E⊗e Jahn–Teller model with spin–orbit splitting and split frequencies: lowest level of a sector

A doublet (σz = ±1, σ₊ = σ₋† = |↑⟩⟨↓|) couples to the two circular components a and b of an untruncated vibration. In units of a's quantum,
H = a†a + 1.5b†b + 0.25σz + 0.8(aσ₊ + a†σ₋) + 0.8(b†σ₊ + bσ₋).
Enclose the lowest energy E among the states that H connects to |0,0,↓⟩ (no quanta in a, none in b).

Bounds, which may include a small safety margin, are rounded outwards (lower ones down, upper ones up). Gaps, misses and percentage errors come from the printed numbers.

aσ₊ annihilates |0,0,↓⟩, and b†σ₊ and a†σ₋ alternately generate |0,0,↓⟩, |0,1,↑⟩, |1,1,↓⟩, |1,2,↑⟩, |2,2,↓⟩, …. In this chain d(n) = ⟨n|H|n⟩ and β(n) = ⟨n−1|H|n⟩², counting sites from 0.
|j,j,↓⟩: d(2j) = j + 1.5j − 0.25 = 2.5j − 0.25, β(2j) = 0.64j.
|j,j+1,↑⟩: d(2j+1) = j + 1.5(j+1) + 0.25 = 2.5j + 1.75, β(2j+1) = 0.64(j+1).
Thus d = −0.25, 1.75, 2.25, 4.25, 4.75, 6.75, 7.25, 9.25, … and β = 0, 0.64, 0.64, 1.28, 1.28, 1.92, 1.92, 2.56, ….

For any weight q > 0, a link can lower the energy by at most qψ(n)² + (β/q)ψ(n−1)², by a completed square. So H ≥ diag R, with R(n) = d(n) − q(n) − β(n+1)/q(n+1) and q(0) = 0. The weights q(2j) = 2j and q(2j+1) = 2(j+1) give
R(2j) = 2.5j − 0.25 − 2j − 0.32 = 0.5j − 0.57,
R(2j+1) = 2.5j + 1.75 − 2(j+1) − 0.32 = 0.5j − 0.57.
So R = −0.57, −0.57, −0.07, −0.07, 0.43, … and E ≥ R(0) = −0.57.

Now keep sites 0 to 3 exact. Beyond site 3, R(n) ≥ R(4) = 0.43 ≥ x = −0.562, so there the pivots of H − x, eliminated inwards by p(n) = d(n) − x − β(n+1)/p(n+1), are at least q(n). From q(4) = 4, rounding down:
p(3): 4.812 − 1.28/4 → 4.492
p(2): 2.812 − 1.28/4.492 → 2.527
p(1): 2.312 − 0.64/2.527 → 2.058
p(0): 0.312 − 0.64/2.058 → 0.001
All are positive, so E ≥ −0.562. The state ψ = (50, −19, 6, −1) has Σψ² = 2898 and Σdψ² = −625 + 631.75 + 81 + 4.25 = 92, and the links subtract 2(950√0.64 + 114√0.64 + 6√1.28) ≥ 1715.9, so ⟨H⟩ ≤ (92 − 1715.9)/2898 ≤ −0.56.

The coupling lowers the level by S = d(0) − E ≈ 0.311. Each row is a separate certificate, whose pivots keep more digits than the worked ones.
last site kept | lower (pivots) | upper (chain cut there) | gap/S | time
1 | −0.571 | −0.530 | 0.13 | 3 ms
2 | −0.5615 | −0.5577 | 0.012 | 3 ms
3 | −0.56104 | −0.56078 | 8.4e-4 | 4 ms
4 | −0.560981 | −0.560967 | 4.5e-5 | 3 ms
5 | −0.56097823 | −0.56097774 | 1.6e-6 | 4 ms
6 | −0.560978128 | −0.560978111 | 5.5e-8 | 3 ms

The bound −0.57 misses by 2.9% of S, of which 77% is ⟨R⟩ − R(0) and 23% the dropped squares. Uncertified, ⟨a†a⟩ ≈ 0.0138, ⟨b†b⟩ ≈ 0.144 and ⟨σz⟩ ≈ −0.739.

Second-order perturbation theory about site 0 gives −0.25 − 0.64/2 ≈ −0.57000, which is too low by 2.9% of S. Fourth order adds (0.64/2²)(0.64/2 − 0.64/2.5) ≈ 0.01024, and the sum, −0.55976, is too high by 0.39% of S.

With the couplings scaled by λ, new round weights, and the miss and S taken from each row's upper bound:
λ | bound from the least R | E | its miss/S
0.25 | −0.2700000 | [−0.2699604, −0.2699603] | 0.20%
0.5 | −0.330000 | [−0.329381, −0.329380] | 0.78%
1.5 | −0.9700 | [−0.9303, −0.9302] | 5.9%
2 | −1.530 | [−1.424, −1.423] | 9.1%
3 | −2.954 | [−2.763, −2.762] | 7.6%